Li₃Be¹²⁺ as a trapezoid, lowest π state: a lower bound from the local energy, built term by term

An electron moves around these fixed nuclei, with positions (x, y, z) in bohr:
  1: charge 4 at (−0.78, 0.89, 0)
  2: charge 3 at (−0.78, −1.51, 0)
  3: charge 3 at (1.31, 2.09, 0)
  4: charge 3 at (1.31, −2.71, 0)
E is the lowest level that is odd in z. In atomic units, without the constant repulsion between the nuclei, H = −∇²/2 + V, where V is the sum over the nuclei of −(charge)/(distance from the nucleus). The lowest such state is χ = z times a positive function, as it has no nodes beyond those that its symmetry forces. Since ∇²χ = 0, ∇²(χf) = χΔf, where Δf = ∇²f + 2∇χ·∇f/χ.
A variational calculation with many Gaussians gives E ≈ −5.158 (computed). The task is to prove a lower bound without a basis set.

Terms that are alike share a coefficient, and are written as sums:
  Σ is over all the nuclei
  Σ_A is over nucleus 1
  Σ_B is over nucleus 2
  Σ_C is over nucleus 3
  Σ_D is over nucleus 4
  Σ_K is over the pair (1, 2), 2.4 apart
  Σ_L is over the pair (1, 3), 2.4 apart
  Σ_M is over the pair (2, 4), 2.4 apart
  Σ_N is over the pair (3, 4), 4.8 apart
Inside a sum, a is the electron's distance from the first nucleus and b from the second. So |∇a| = 1 and Δa = 4/a, and c = ∇a·∇b is the cosine of the angle between the directions to the two nuclei. Also r² = x² + y² + z².

The local energy of φ = χ exp(−S) is
  W = Hφ/φ = V + ΔS/2 − |∇S|²/2.
For any state ψ of this symmetry, integration by parts gives ⟨ψ|H − W|ψ⟩ = ∫|∇ψ − ψ∇φ/φ|²/2 ≥ 0, so E ≥ inf W (Barta's inequality). Here S must be finite inside the region. It may have cusps, but no kink across a surface, which would add a delta function to W. W is concave in the coefficients of S, so optimizing them is a convex problem with one constraint for each configuration, and only a few constraints are active. Adding a multiple of f to S changes W at the rate Δf/2 − ∇S·∇f. It can raise the best bound by at most its coefficient times the sum of these rates, weighted by the active constraints' Lagrange multipliers. Limits are for ε → 0⁺. Where W diverges, the constraint is that its leading coefficient is not negative, and the rates are those of that coefficient. The rates use the printed coefficients. Multipliers and optimized values are only computed. The multipliers add up to 1, apart from those where W diverges, and negligible ones are left out. “Proved” means that W ≥ the bound was verified for all configurations by interval arithmetic on boxes, with 1/r as a coordinate far away, and with each pole bounded through its coefficient. Proved bounds are rounded down, and the gaps and their percentages come from the bounds and E as printed.

Start with S = α Σ_A(a) + β Σ_B(a) + γ Σ_C(a) + δ Σ_D(a), a product of orbitals on all the nuclei. W's poles at the nuclei must not be negative, so α ≥ 2, β ≥ 3/2, γ ≥ 3/2 and δ ≥ 3/2. But far away all the ∇a are parallel, so |∇S|² tends to at least 169/4, and the best bound is only −169/8. S needs each cusp only near its own nucleus.

Each new term comes from a scan of simple ones, with additive constants sized from the variational calculation. Every candidate in turn is added, with all the coefficients roughly optimized, and one is picked by how close its bound comes to the computed E, with a penalty for a long formula. The other candidates shown are sampled afterwards, favouring those that gain, but leaving out any that beat it or nearly tie. Pairs of the candidates shown are tried too, though some may be skipped. A pair is kept only if it looks clearly better than those tried that include the term picked and have no tiny coefficient. The search also tries dropping a term that it added earlier, or changing any additive constant in it. These tries are reported only when they are adopted.

Round 1. About 390 candidates are tried for a term ηf, including these:
  f = Σ_N(ln(3 + (a − b)²)), Δf = Σ_N(8(a − b)/(a(3 + (a − b)²)) − 8(a − b)/(b(3 + (a − b)²)) + 4(1 − c)/(3 + (a − b)²) + 8(a − b)²(c − 1)/(3 + (a − b)²)²).
  f = ln(2 Σ_A(exp(−a)) + Σ_B(exp(−a)) + Σ_C(exp(−a)) + Σ_D(exp(−a))).
  f = Σ_C(a²/(3 + a)), Δf = Σ_C(10/(3 + a) − 8a/(3 + a)² + 2a²/(3 + a)³).
  f = x²y²/(1 + r²)³, Δf = 2x²/(1 + r²)³ + 2y²/(1 + r²)³ − 78x²y²/(1 + r²)⁴ + 48r²x²y²/(1 + r²)⁵.
  f = Σ_N((a − b)²), Δf = Σ_N(20 − 8a/b − 8b/a − 4c).
  f = Σ_K(b/(1 + a)), Δf = Σ_K(4/(b(1 + a)) − 4b/(a(1 + a)²) − 2c/(1 + a)² + 2b/(1 + a)³).
With all the coefficients optimized again:
  f | best η | bound
  Σ_N(ln(3 + (a − b)²)) | −2.5 | −12.14
  ln(2 Σ_A(exp(−a)) + Σ_B(exp(−a)) + Σ_C(exp(−a)) + Σ_D(exp(−a))) | −1.9 | −5.29
  Σ_C(a²/(3 + a)) | −0.39 | −18.78
  x²y²/(1 + r²)³ | no gain (meaning under about 1% of what is left to gain)
  Σ_N((a − b)²) | −0.17 | −9.82
  Σ_K(b/(1 + a)) | −2.7 | −12.75
Keep ln(2 Σ_A(exp(−a)) + Σ_B(exp(−a)) + Σ_C(exp(−a)) + Σ_D(exp(−a))), so that S = α Σ_A(a) + β Σ_B(a) + γ Σ_C(a) + δ Σ_D(a) + η ln(2 Σ_A(exp(−a)) + Σ_B(exp(−a)) + Σ_C(exp(−a)) + Σ_D(exp(−a))).
With η = −1.9, δ = 0.1, γ = 0.11, β = 0.1 and α = 0.37, E ≥ −5.297 is proved, which leaves a gap of 0.14 to the computed E.
At the optimum, the active constraints are:
  (1) (−0.2, 0.4, 0.9), 1.2 from nucleus 1: multiplier 0.68
  (2) (−1.26, 1.4, 0.01), 0.70 from nucleus 1: multiplier 0.29
  (3) (−1, −1.9, 0), 0.45 from nucleus 2: multiplier 0.03

Round 2. About 390 candidates are tried for a term ζf, including these:
  f = Σ_A(√(3 + a²)), Δf = Σ_A(5/√(3 + a²) − a²/((3 + a²)√(3 + a²))).
  f = ln(Σ_A(exp(−4a)) + Σ_B(exp(−4a)) + Σ_C(exp(−4a)) + 0.03 Σ_D(exp(−4a))).
  f = Σ_A(ln(0.3 + a)), Δf = Σ_A(4/(a(0.3 + a)) − 1/(0.3 + a)²).
  f = Σ_A(ln(3 + a)), Δf = Σ_A(4/(a(3 + a)) − 1/(3 + a)²).
With all the coefficients optimized again:
  f | rates at (1), (2), (3) | weighted sum | best ζ | bound
  Σ_A(√(3 + a²)) | 0.10, 0.39, −1.1 | 0.15 | 0.40 | −5.252
  ln(Σ_A(exp(−4a)) + Σ_B(exp(−4a)) + Σ_C(exp(−4a)) + 0.03 Σ_D(exp(−4a))) | 0.70, −1.7, −8.7 | −0.28 | −0.015 | −5.289
  Σ_A(ln(0.3 + a)) | −0.30, −0.070, −0.49 | −0.24 | −0.055 | −5.280
  Σ_A(ln(3 + a)) | −0.054, 0.080, −0.25 | −0.021 | −2.4 | −5.249
Keep Σ_A(ln(3 + a)), so that S = α Σ_A(a) + β Σ_B(a) + γ Σ_C(a) + δ Σ_D(a) + η ln(2 Σ_A(exp(−a)) + Σ_B(exp(−a)) + Σ_C(exp(−a)) + Σ_D(exp(−a))) + ζ Σ_A(ln(3 + a)).
With ζ = −2.3, η = −2.1, δ = 0.25, γ = 0, β = −0.09 and α = 0.86, E ≥ −5.255 is proved, which leaves a gap of 0.097.
At the optimum, the active constraints are:
  (1) (−0.25, 0.54, 1.1), 1.3 from nucleus 1: multiplier 0.67
  (2) (−0.8, 1.6, 0), 0.71 from nucleus 1: multiplier 0.15
  (3) (−1.5, 0.2, 0), 1.0 from nucleus 1: multiplier 0.12
  (4) (−1.26, −1.98, 0), 0.67 from nucleus 2: multiplier 0.06
  (5) (ε − 0.78, 0.89, 0), on nucleus 1: εW → 2α − 1.82η + 0.667ζ − 4 (to three digits), multiplier 0.1

Round 3. About 390 candidates are tried for a term κf, including these:
  f = Σ_C(ln(1 + a²)), Δf = Σ_C(10/(1 + a²) − 4a²/(1 + a²)²).
  f = ln(Σ_A(exp(−2a)) + Σ_B(exp(−2a)) + Σ_C(exp(−2a)) + 30 Σ_D(exp(−2a))).
  f = ln(Σ_A(exp(−2a)) + 2 Σ_B(exp(−2a)) + Σ_C(exp(−2a)) + Σ_D(exp(−2a))).
  f = Σ_C(ln(0.3 + a²)), Δf = Σ_C(10/(0.3 + a²) − 4a²/(0.3 + a²)²).
  f = ln(Σ_A(exp(−1.5a)) + Σ_B(exp(−1.5a)) + Σ_C(exp(−1.5a)) + 5 Σ_D(exp(−1.5a))).
  f = ln(Σ_A(exp(−1.5a)) + Σ_B(exp(−1.5a)) + 1.5 Σ_C(exp(−1.5a)) + Σ_D(exp(−1.5a))).
With all the coefficients optimized again:
  f | rates at (1), (2), (3), (4), (5) | weighted sum | best κ | bound
  Σ_C(ln(1 + a²)) | 0.0023, 0.69, −0.82, −0.79, 0 | −0.041 | no gain
  ln(Σ_A(exp(−2a)) + Σ_B(exp(−2a)) + Σ_C(exp(−2a)) + 30 Σ_D(exp(−2a))) | 1.2, −0.92, 0.31, −0.076, −3.9 | 0.31 | 0.083 | −5.228
  ln(Σ_A(exp(−2a)) + 2 Σ_B(exp(−2a)) + Σ_C(exp(−2a)) + Σ_D(exp(−2a))) | 1.1, −0.93, 0.27, −1.2, −3.9 | 0.17 | 0.095 | −5.240
  Σ_C(ln(0.3 + a²)) | −0.027, 0.74, −0.88, −0.81, 0 | −0.061 | −0.045 | −5.248
  ln(Σ_A(exp(−1.5a)) + Σ_B(exp(−1.5a)) + Σ_C(exp(−1.5a)) + 5 Σ_D(exp(−1.5a))) | 0.76, −0.60, 0.089, −0.39, −2.8 | 0.13 | 0.34 | −5.216
  ln(Σ_A(exp(−1.5a)) + Σ_B(exp(−1.5a)) + 1.5 Σ_C(exp(−1.5a)) + Σ_D(exp(−1.5a))) | 0.75, −0.58, 0.073, −0.71, −2.8 | 0.10 | 0.43 | −5.227
Keep ln(Σ_A(exp(−1.5a)) + Σ_B(exp(−1.5a)) + Σ_C(exp(−1.5a)) + 5 Σ_D(exp(−1.5a))), so that S = α Σ_A(a) + β Σ_B(a) + γ Σ_C(a) + δ Σ_D(a) + η ln(2 Σ_A(exp(−a)) + Σ_B(exp(−a)) + Σ_C(exp(−a)) + Σ_D(exp(−a))) + ζ Σ_A(ln(3 + a)) + κ ln(Σ_A(exp(−1.5a)) + Σ_B(exp(−1.5a)) + Σ_C(exp(−1.5a)) + 5 Σ_D(exp(−1.5a))).
With κ = 0.34, ζ = −2.5, η = −2.75, δ = 0.26, γ = −0.022, β = −0.13 and α = 0.809, E ≥ −5.219 is proved, which leaves a gap of 0.061.
At the optimum, the active constraints are:
  (1) (−0.37, 0.61, 1.16), 1.3 from nucleus 1: multiplier 0.53
  (2) (0.1, −0.3, 1), 1.8 from nuclei 1 and 2: multiplier 0.16
  (3) (−0.86, 1.52, 0), 0.64 from nucleus 1: multiplier 0.16
  (4) (−1.3, −0.5, 0), 1.1 from nucleus 2: multiplier 0.1
  (5) (−1.6, −1.6, 0), 0.82 from nucleus 2: multiplier 0.05
  (6) (ε − 0.78, 0.89, 0), on nucleus 1: εW → 2α − 1.82η + 0.667ζ − 2.82κ − 4 (to three digits), multiplier 0.091

Round 4. About 380 candidates are tried for a term νf, including these:
  f = ln(Σ(1/(0.5 + a))), for which, with m for the sum, ∇m = Σ((−1/(0.5 + a)²)∇a), Δm = Σ(2/(0.5 + a)³ − 4/(a(0.5 + a)²)) and Δf = Δm/m − |∇m|²/m².
  f = Σ_M(ln(a + b)), Δf = Σ_M(4/(a(a + b)) + 4/(b(a + b)) − 2(1 + c)/(a + b)²).
  f = Σ_B(1/(3 + a²)), Δf = Σ_B(8a²/(3 + a²)³ − 10/(3 + a²)²).
  f = Σ_K(ab/(3 + a + b)), Δf = Σ_K(4a/(b(3 + a + b)) + 4b/(a(3 + a + b)) + 2c/(3 + a + b) − 2a(3 + c)/(3 + a + b)² − 2b(3 + c)/(3 + a + b)² + 4ab(1 + c)/(3 + a + b)³).
  f = Σ_K(b/(3 + a)), Δf = Σ_K(4/(b(3 + a)) − 4b/(a(3 + a)²) − 2c/(3 + a)² + 2b/(3 + a)³).
  f = 1/(3 + r²), Δf = 8r²/(3 + r²)³ − 10/(3 + r²)².
  f = Σ_N(ln(3 + (a − b)²)).
With all the coefficients optimized again:
  f | rates at (1), (2), (3), (4), (5), (6) | weighted sum | best ν | bound
  ln(Σ(1/(0.5 + a))) | 0.23, 0.069, −0.054, −0.25, 0.22, −2.8 | −0.14 | −0.032 | −5.214
  Σ_M(ln(a + b)) | −0.013, 0.25, −0.46, 0.37, −0.27, 0 | −0.017 | no gain
  Σ_B(1/(3 + a²)) | 0.0228, −0.0104, 0.0771, −0.223, −0.0586, 0 | −0.0025 | no gain
  Σ_K(ab/(3 + a + b)) | −0.17, −0.061, 0.30, 0.30, 0.027, 0.89 | 0.060 | 0.31 | −5.205
  Σ_K(b/(3 + a)) | 0.066, 0.13, −0.65, 0.45, 0.069, −0.53 | −0.048 | −0.37 | −5.204
  1/(3 + r²) | 0.030, −0.040, 0.13, 0.010, 0.11, 0 | 0.037 | 0.062 | −5.214
  Σ_N(ln(3 + (a − b)²)) | 0.23, 0.95, −1.5, 0.41, −0.35, 0 | 0.057 | no gain
Keep Σ_K(b/(3 + a)), so that S = α Σ_A(a) + β Σ_B(a) + γ Σ_C(a) + δ Σ_D(a) + η ln(2 Σ_A(exp(−a)) + Σ_B(exp(−a)) + Σ_C(exp(−a)) + Σ_D(exp(−a))) + ζ Σ_A(ln(3 + a)) + κ ln(Σ_A(exp(−1.5a)) + Σ_B(exp(−1.5a)) + Σ_C(exp(−1.5a)) + 5 Σ_D(exp(−1.5a))) + ν Σ_K(b/(3 + a)).
With ν = −0.4, κ = 0.33, ζ = −2.66, η = −2.62, δ = 0.242, γ = −0.015, β = 0.01 and α = 0.86, E ≥ −5.206 is proved, which leaves a gap of 0.048.
At the optimum, the active constraints with the largest multipliers are:
  (1) (−0.35, 0.91, 1.02), 1.1 from nucleus 1: multiplier 0.529
  (2) (−1.23, 0.38, 0), 0.68 from nucleus 1: multiplier 0.16
  (3) (0.5, −0.4, 1), 2.0 from nucleus 2: multiplier 0.15
  (4) (−0.84, 1.73, 0), 0.84 from nucleus 1: multiplier 0.09

Round 5. About 380 candidates are tried for a term τf, including these:
  f = Σ_L(ln(3 + (a − b)²)), Δf = Σ_L(8(a − b)/(a(3 + (a − b)²)) − 8(a − b)/(b(3 + (a − b)²)) + 4(1 − c)/(3 + (a − b)²) + 8(a − b)²(c − 1)/(3 + (a − b)²)²).
  f = x/(1 + r²)², Δf = 24r²x/(1 + r²)⁴ − 28x/(1 + r²)³.
  f = Σ_K(1/(a + b)), Δf = Σ_K(−4/(a(a + b)²) − 4/(b(a + b)²) + 4(1 + c)/(a + b)³).
  f = Σ_L(ln(1 + (a − b)²)), Δf = Σ_L(8(a − b)/(a(1 + (a − b)²)) − 8(a − b)/(b(1 + (a − b)²)) + 4(1 − c)/(1 + (a − b)²) + 8(a − b)²(c − 1)/(1 + (a − b)²)²).
  f = ln(Σ_A(exp(−2a)) + 0.03 Σ_B(exp(−2a)) + Σ_C(exp(−2a)) + Σ_D(exp(−2a))).
With all the coefficients optimized again:
  f | best τ | bound
  Σ_L(ln(3 + (a − b)²)) | 0.10 | −5.197
  x/(1 + r²)² | no gain
  Σ_K(1/(a + b)) | no gain
  Σ_L(ln(1 + (a − b)²)) | 0.018 | −5.204
  ln(Σ_A(exp(−2a)) + 0.03 Σ_B(exp(−2a)) + Σ_C(exp(−2a)) + Σ_D(exp(−2a))) | 0.057 | −5.201
Keep Σ_L(ln(3 + (a − b)²)), so that S = α Σ_A(a) + β Σ_B(a) + γ Σ_C(a) + δ Σ_D(a) + η ln(2 Σ_A(exp(−a)) + Σ_B(exp(−a)) + Σ_C(exp(−a)) + Σ_D(exp(−a))) + ζ Σ_A(ln(3 + a)) + κ ln(Σ_A(exp(−1.5a)) + Σ_B(exp(−1.5a)) + Σ_C(exp(−1.5a)) + 5 Σ_D(exp(−1.5a))) + ν Σ_K(b/(3 + a)) + τ Σ_L(ln(3 + (a − b)²)).
With τ = 0.1, ν = −0.4, κ = 0.32, ζ = −2.68, η = −2.602, δ = 0.24, γ = −0.076, β = 0.011 and α = 0.9232, E ≥ −5.199 is proved, which leaves a gap of 0.041.
At the optimum, the active constraints with the largest multipliers are:
  (1) (−0.5, 0.71, 0.99), 1.0 from nucleus 1: multiplier 0.6
  (2) (−0.93, 1.55, 0), 0.68 from nucleus 1: multiplier 0.11
  (3) (0.6, −0.4, 1), 2.0 from nucleus 2: multiplier 0.1
  (4) (−0.7, −0.4, 0), 1.1 from nucleus 2: multiplier 0.07

Round 6. About 380 candidates are tried for a term ξf, including these:
  f = xy/(3 + r²), Δf = 8r²xy/(3 + r²)³ − 18xy/(3 + r²)².
  f = Σ_K(ln(3 + ab)), Δf = Σ_K(4a/(b(3 + ab)) + 4b/(a(3 + ab)) + 2c/(3 + ab) − a²/(3 + ab)² − b²/(3 + ab)² − 2abc/(3 + ab)²).
  f = Σ_B(ln(1 + a²)), Δf = Σ_B(10/(1 + a²) − 4a²/(1 + a²)²).
  f = Σ_N(ln(a + b)), Δf = Σ_N(4/(a(a + b)) + 4/(b(a + b)) − 2(1 + c)/(a + b)²).
  f = ln(30 Σ_A(exp(−2a)) + Σ_B(exp(−2a)) + Σ_C(exp(−2a)) + Σ_D(exp(−2a))).
With all the coefficients optimized again:
  f | best ξ | bound
  xy/(3 + r²) | no gain
  Σ_K(ln(3 + ab)) | 0.054 | −5.196
  Σ_B(ln(1 + a²)) | 0.043 | −5.196
  Σ_N(ln(a + b)) | no gain
  ln(30 Σ_A(exp(−2a)) + Σ_B(exp(−2a)) + Σ_C(exp(−2a)) + Σ_D(exp(−2a))) | −0.14 | −5.190
Keep ln(30 Σ_A(exp(−2a)) + Σ_B(exp(−2a)) + Σ_C(exp(−2a)) + Σ_D(exp(−2a))), so that S = α Σ_A(a) + β Σ_B(a) + γ Σ_C(a) + δ Σ_D(a) + η ln(2 Σ_A(exp(−a)) + Σ_B(exp(−a)) + Σ_C(exp(−a)) + Σ_D(exp(−a))) + ζ Σ_A(ln(3 + a)) + κ ln(Σ_A(exp(−1.5a)) + Σ_B(exp(−1.5a)) + Σ_C(exp(−1.5a)) + 5 Σ_D(exp(−1.5a))) + ν Σ_K(b/(3 + a)) + τ Σ_L(ln(3 + (a − b)²)) + ξ ln(30 Σ_A(exp(−2a)) + Σ_B(exp(−2a)) + Σ_C(exp(−2a)) + Σ_D(exp(−2a))).
With ξ = −0.15, τ = 0.13, ν = −0.55, κ = 0.2, ζ = −2.5, η = −2.16, δ = 0.204, γ = −0.052, β = 0.115 and α = 0.779, E ≥ −5.191 is proved, which leaves a gap of 0.033.

In all, S = 0.779 Σ_A(a) + 0.115 Σ_B(a) − 0.052 Σ_C(a) + 0.204 Σ_D(a) − 2.16 ln(2 Σ_A(exp(−a)) + Σ_B(exp(−a)) + Σ_C(exp(−a)) + Σ_D(exp(−a))) − 2.5 Σ_A(ln(3 + a)) + 0.2 ln(Σ_A(exp(−1.5a)) + Σ_B(exp(−1.5a)) + Σ_C(exp(−1.5a)) + 5 Σ_D(exp(−1.5a))) − 0.55 Σ_K(b/(3 + a)) + 0.13 Σ_L(ln(3 + (a − b)²)) − 0.15 ln(30 Σ_A(exp(−2a)) + Σ_B(exp(−2a)) + Σ_C(exp(−2a)) + Σ_D(exp(−2a)))
gives E ≥ −5.191. The gap is 0.64% of the binding energy, −E.